An electron in a plane with charges 6 and −1 at a separation of 0.15: finding a lower bound with a short, complete proof

An electron moves in the xz plane around two fixed point charges on the z axis: A, of charge 6, at z = −0.075, and B, of charge −1, at z = 0.075. Its distances are a from A and b from B. E is the ground-state energy. In atomic units, without the constant Coulomb energy between A and B,
  H = −∇²/2 + V, with V = 1/b − 6/a.
A large variational calculation gives E ≈ −64.7810 (computed), and the continuum starts at 0. The task is to prove a lower bound without a basis set.

Use the elliptic coordinates λ = 20(a + b)/3 and μ = 20(a − b)/3, and let p = λ² − μ², so that λ ≥ 1, −1 ≤ μ ≤ 1 and V = 280μ/(3p) − 200λ/(3p). The lowest state is unique and has no nodes, so it is a function of λ and μ. With Δ = ∇²,
  |∇λ|² = 1600(λ² − 1)/(9p), |∇μ|² = 1600(1 − μ²)/(9p), ∇λ·∇μ = 0, Δλ = 1600λ/(9p), Δμ = −1600μ/(9p).

The local energy of φ = exp(−S) is
  W = Hφ/φ = V + ΔS/2 − |∇S|²/2.
For any state ψ of this form, integration by parts gives ⟨ψ|H − W|ψ⟩ = ∫|∇ψ − ψ∇φ/φ|²/2 ≥ 0, so E ≥ inf W (Barta's inequality). Here S must be finite inside the region. It may have cusps, but no kink across a line, which would add a delta function to W. To be checked by hand, the proof must be short, so allow at most 25 terms in the numerator of W minus a constant, as one fraction in λ and μ. Limits are for ε → 0⁺. Proved bounds are rounded outwards.

A beam search adds simple terms to S one at a time, within that limit, with constants sized from the variational calculation. At each step it keeps up to three forms of S, judged by their gap to the computed E and the length of the numerator, and in all it tries about 100. The steps below retrace the winning form, and show in hindsight that all but the last fall short of the final bound. Each new term is compared with others that are picked afterwards, from those that do clearly worse, or from the best few of those that are too long for the search.

Start with S = αλ + βμ, for which
  W = −800α²(λ² − 1)/(9p) − 800β²(1 − μ²)/(9p) + 200(4α − 3)λ/(9p) + 40(21 − 20β)μ/(9p).
A search over simple configurations finds a few that bound inf W from above.
  At λ = 1, μ = ε − 1 (at A), εW tends to C₁ = 400α/9 + 400β/9 − 80, which must not be negative.
  At λ = 1/ε + 1, μ = 1 (far away, on the axis, on the side of B), W tends to W₁ = −800α²/9.
  At λ = 1, μ = −0.5 (between A and B, 0.038 from A), W is W₂ = −800β²/9 + 3200α/27 + 1600β/27 − 1360/9.
So inf W ≤ 3W₁/5 + 2W₂/5 + C₁ = −160α²/3 − 320β²/9 + 2480α/27 + 1840β/27 − 1264/9 = −16583/243 − 10(36α − 31)²/243 − 5(24β − 23)²/81. Whatever the coefficients, that is at most −68.2.

Some candidates for a term γf, with all the coefficients optimized (computed):
  f | terms in the numerator | best γ | inf W
  ln(2 + λ) | 11 | 0.11 | −66.2
  ln(1 + μ²) | 13 | 0.038 | −68.3
  μ² | 7 | 0.014 | −67.9
  ln(2 + μ) | 11 | −0.033 | −68.2
The winning form has f = ln(2 + λ), for which Δf = (1600λ/(2 + λ) − 1600(λ² − 1)/(2 + λ)²)/(9p), so that S = αλ + βμ + γ ln(2 + λ) and
  W = −800β²(1 − μ²)/(9p) + 200(4α − 3)λ/(9p) + 40(21 − 20β)μ/(9p) + 800γλ/(9p(2 + λ)) − 800γ(λ² − 1)/(9p(2 + λ)²) − 800(α + γ/(2 + λ))²(λ² − 1)/(9p).
A search over simple configurations finds a few that bound inf W from above.
  At λ = 1, μ = ε − 1 (at A), εW tends to C₁ = 400α/9 + 400β/9 + 400γ/27 − 80, which must not be negative.
  At λ = 1, μ = −0.5 (between A and B, 0.038 from A), W is W₁ = −800β²/9 + 3200α/27 + 1600β/27 + 3200γ/81 − 1360/9.
  At λ = 1.5, μ = −1 (on the axis, 0.038 from A), W is W₂ = −800α²/9 − 3200αγ/63 − 3200γ²/441 + 320α/3 + 640β/9 + 10240γ/441 − 464/3.
  At λ = 2, μ = −0.75 (0.094 from A), W is W₃ = −2560α²/33 − 1280αγ/33 − 1120β²/99 − 160γ²/33 + 5120α/99 + 640β/33 + 800γ/99 − 1952/33.
So inf W ≤ 3W₁/10 + 11W₂/50 + 12W₃/25 + 4C₁/11 = −28112α²/495 − 103232αγ/3465 − 5296β²/165 − 95168γ²/24255 + 49504α/495 + 29152β/495 + 1908352γ/72765 − 37632/275, which is concave. Whatever the coefficients, that is at most −65.8.

Some candidates for a term δf, with all the coefficients optimized (computed):
  f | terms in the numerator | best δ | inf W
  ln(2 − μ) | 21 | −0.31 | −64.99
  μ²/(0.5 + μ²) | 43 | −0.0088 | −65.91
  λ/(1 + λ) | 20 | 0.018 | −66.16
  ln(1 + μ²) | 27 | 0.042 | −65.74
  μ/λ | 20 | 0.0019 | −66.17
  μ²/λ | 24 | 0.0060 | −66.04
The winning form has f = ln(2 − μ), for which Δf = (1600μ/(2 − μ) − 1600(1 − μ²)/(2 − μ)²)/(9p), so that S = αλ + βμ + γ ln(2 + λ) + δ ln(2 − μ).
The optimum has α ≈ 0.847, β ≈ 0.816, γ ≈ 0.104 and δ ≈ −0.306. To leave room to round the coefficients, aim for E ≥ −65. No short proof of that is found, so settle for E ≥ −65.1.

Round the coefficients to fractions one at a time, optimizing the rest again. Repeat with larger denominators, and keep the shortest proof found. With S = 0.848λ + 0.816μ + 0.104 ln(2 + λ) − 0.306 ln(2 − μ),
  p(V + 65.1) = 651λ²/10 − 200λ/3 + 280μ/3 − 651μ²/10
  pΔS/2 = 3392λ/45 + 416λ/(45(2 + λ)) − 416(λ² − 1)/(45(2 + λ)²) − 1088μ/15 − 136μ/(5(2 − μ)) + 136(1 − μ²)/(5(2 − μ)²)
  p|∇S|²/2 = 800(106/125 + 13/(125(2 + λ)))²(λ² − 1)/9 + 800(1 − μ²)(102/125 + 153/(500(2 − μ)))²/9
The variables separate, as p(W + 65.1) = F + G with
  F = 392λ/45 + 651λ²/10 + 416λ/(45(2 + λ)) − 416(λ² − 1)/(45(2 + λ)²) − 800(106/125 + 13/(125(2 + λ)))²(λ² − 1)/9
  G = 104μ/5 − 651μ²/10 − 136μ/(5(2 − μ)) + 136(1 − μ²)/(5(2 − μ)²) − 800(1 − μ²)(102/125 + 153/(500(2 − μ)))²/9
Numerically, F is lowest near λ = 1.00, at 76.893, and G near μ = −1.00, at −76.833. As p > 0, it is enough to prove F ≥ 76.86 and G ≥ −76.86.
Clearing the denominators of F,
  N = 11250(2 + λ)²(F − 76.86) = −114700 + 194100λ − 64071λ² − 25300λ³ + 13271λ⁴
Put λ = 1 + w, with w ≥ 0. Then
  N = 3300 + 43142w − 60345w² + 27784w³ + 13271w⁴
Rounding each coefficient down gives N ≥ 100Q, where
  Q = 33 + 430w − 610w² + 270w³ + 130w⁴
    Its terms come closest to cancelling near w = 0.98, so try simple squares, including some that are small there, and choose among them by linear programming:
    = 5w(1 − w)²(80 + 13w) + 33 + 30w + 125w² + 65w⁴
Clearing the denominators of G,
  M = 1250(2 − μ)²(76.86 + G) = 984 + 3124μ + 9907μ² + 76μ³ − 7391μ⁴
Put μ = 1 − 2v, with 0 ≤ v ≤ 1. Then
  M = 6700 + 12796v − 136844v² + 235904v³ − 118256v⁴ = 7940v(1 − 2v)²(1 − v) + 7808(1 − 3v²)²(1 − v)/3 + 4056(1 − 2v)²(1 − v²) + 23424v(1 − v)⁴ + 124/3 + 776v/3
In the final forms, every term is a product of squares and of factors that are nonnegative in the allowed ranges, so W ≥ −65.1 everywhere, and E ≥ −65.1.